A one-dimensional mixture of four Bose gases with contact repulsion

Spinless particles fill an infinite line, with ħ = 1, total density 1 and pair potentials λc δ(x − x′). We bound the ground-state energy per particle, E, at λ = 0.05, 0.1, 0.5 and 2.

Species | Density | Mass | c with A | c with B | c with C | c with D
A (boson) | 0.6 | 1 | 2 | 3 | 1 | 2
B (boson) | 0.2 | 1 | 3 | 2 | 2 | 1
C (boson) | 0.1 | 1 | 1 | 2 | 2 | 1
D (boson) | 0.1 | 1 | 2 | 1 | 1 | 8

Bounds on E and e(γ) are rounded outwards (lower ones down, upper ones up). Gaps come from the printed numbers.

A Lieb–Liniger gas of density n, inverse mass μ and coupling g has the energy density μn³e(γ)/2, with γ = g/(μn). Here e rises from γ at weak coupling to π²/3, and is enclosed from its integral equation, at the unrounded γ. The lowest state of any symmetry is bosonic, so this is a lower bound for any set of species that share μ and g. Split H into such pieces, where the μ's of those that hold a species add to at most its 1/mass, and the g's of those that hold a pair to at most its λc. The pieces' energies add to a lower bound.

λ | Piece | n | μ | g | γ | e(γ) ≥ | Energy
0.05 | ABCD | 1 | 0.5 | 0.05 | 0.100 | 0.087226 | 0.021807
0.05 | AB | 0.8 | 0.496 | 0.05 | 0.126 | 0.10805 | 0.013720
0.05 | C | 0.1 | 0.5 | 0.05 | 1.00 | 0.63914 | 0.000160
0.05 | D | 0.1 | 0.5 | 0.35 | 7.00 | 2.0423 | 0.000511
So E ≥ 0.03619. Unused coupling: AB 0.05, AD 0.05, BC 0.05.
0.1 | ABCD | 1 | 0.54 | 0.1 | 0.185 | 0.1535 | 0.04145
0.1 | AB | 0.8 | 0.456 | 0.1 | 0.274 | 0.2180 | 0.02545
0.1 | C | 0.1 | 0.46 | 0.1 | 2.17 | 1.109 | 0.00026
0.1 | D | 0.1 | 0.46 | 0.7 | 15.2 | 2.580 | 0.00059
So E ≥ 0.0677. Unused coupling: AB 0.1, AD 0.1, BC 0.1.
0.5 | ABCD | 1 | 0.57 | 0.5 | 0.877 | 0.5775 | 0.16459
0.5 | AB | 0.8 | 0.43 | 0.5 | 1.45 | 0.8431 | 0.09281
0.5 | C | 0.1 | 0.43 | 0.5 | 11.6 | 2.414 | 0.00052
0.5 | D | 0.1 | 0.43 | 3.5 | 81.4 | 3.134 | 0.00067
So E ≥ 0.2585. Unused coupling: AB 0.5, AD 0.5, BC 0.5.
2 | ABCD | 1 | 0.62 | 2 | 3.23 | 1.4096 | 0.4370
2 | AB | 0.8 | 0.38 | 2 | 6.58 | 1.9929 | 0.1939
2 | C | 0.1 | 0.38 | 2 | 52.6 | 3.0537 | 0.0006
2 | D | 0.1 | 0.38 | 14 | 368 | 3.2544 | 0.0006
So E ≥ 0.632. Unused coupling: AB 2, AD 2, BC 2.

From above, a group of species shares one Lieb–Liniger wavefunction, with μ averaged over its particles and g over its pairs. Groups that overlap are independent, and add the mean field λc n n′ for each two of their species. Separate domains divide the line; n is then the density inside one, and its energy is weighted by its share.

λ | Group | Domain (share) | n | μ | g | γ | e(γ) ≤ | Energy
0.05 | A | 1 (0.68) | 15/17 | 1 | 0.1 | 0.113 | 0.097974 | 0.022883
0.05 | C | 1 (0.68) | 5/34 | 1 | 0.1 | 0.680 | 0.47158 | 0.000510
0.05 | B | 2 (0.32) | 0.625 | 1 | 0.1 | 0.160 | 0.13450 | 0.005254
0.05 | D | 2 (0.32) | 5/16 | 1 | 0.4 | 1.28 | 0.76910 | 0.003755
Mean field adds 0.007537, so E ≤ 0.03994.
0.1 | A | 1 (0.69) | 20/23 | 1 | 0.2 | 0.230 | 0.1867 | 0.04235
0.1 | C | 1 (0.69) | 10/69 | 1 | 0.2 | 1.38 | 0.8124 | 0.00085
0.1 | B | 2 (0.31) | 20/31 | 1 | 0.2 | 0.310 | 0.2430 | 0.01011
0.1 | D | 2 (0.31) | 10/31 | 1 | 0.8 | 2.48 | 1.206 | 0.00627
Mean field adds 0.01515, so E ≤ 0.0748.
0.5 | AC | 1 (0.7) | 1 | 1 | 43/49 | 0.878 | 0.57774 | 0.20221
0.5 | B | 2 (0.3) | 2/3 | 1 | 1 | 1.50 | 0.86236 | 0.03833
0.5 | D | 2 (0.3) | 1/3 | 1 | 4 | 12.0 | 2.4349 | 0.01353
Mean field adds 0.03333, so E ≤ 0.2874.
2 | AC | 1 (0.71) | 70/71 | 1 | 172/49 | 3.56 | 1.490 | 0.5069
2 | B | 2 (0.29) | 20/29 | 1 | 4 | 5.80 | 1.891 | 0.0899
2 | D | 2 (0.29) | 10/29 | 1 | 16 | 46.4 | 3.025 | 0.0180
Mean field adds 0.1379, so E ≤ 0.753.

Method | λ = 0.05 | λ = 0.1 | λ = 0.5 | λ = 2
E ≥, pieces of one species (0.1 s per λ) | 0.01765 | 0.0321 | 0.1099 | 0.230
E ≥, pieces of up to two species (0.1 s) | 0.02891 | 0.0536 | 0.1985 | 0.462
E ≥, pieces of up to three species (0.1 s) | 0.03602 | 0.0673 | 0.2559 | 0.614
E ≥, pieces of up to four species (0.2 s) | 0.03619 | 0.0677 | 0.2585 | 0.632
E ≤, all independent | 0.04816 | 0.0932 | 0.4150 | 1.451
E ≤, one group | 0.04605 | 0.0868 | 0.3342 | 0.817
E ≤, all apart | 0.05098 | 0.0950 | 0.3514 | 0.832
E ≤, best grouping | 0.03994 | 0.0748 | 0.2874 | 0.753
best gap/upper bound | 9.4% | 9.5% | 10% | 16%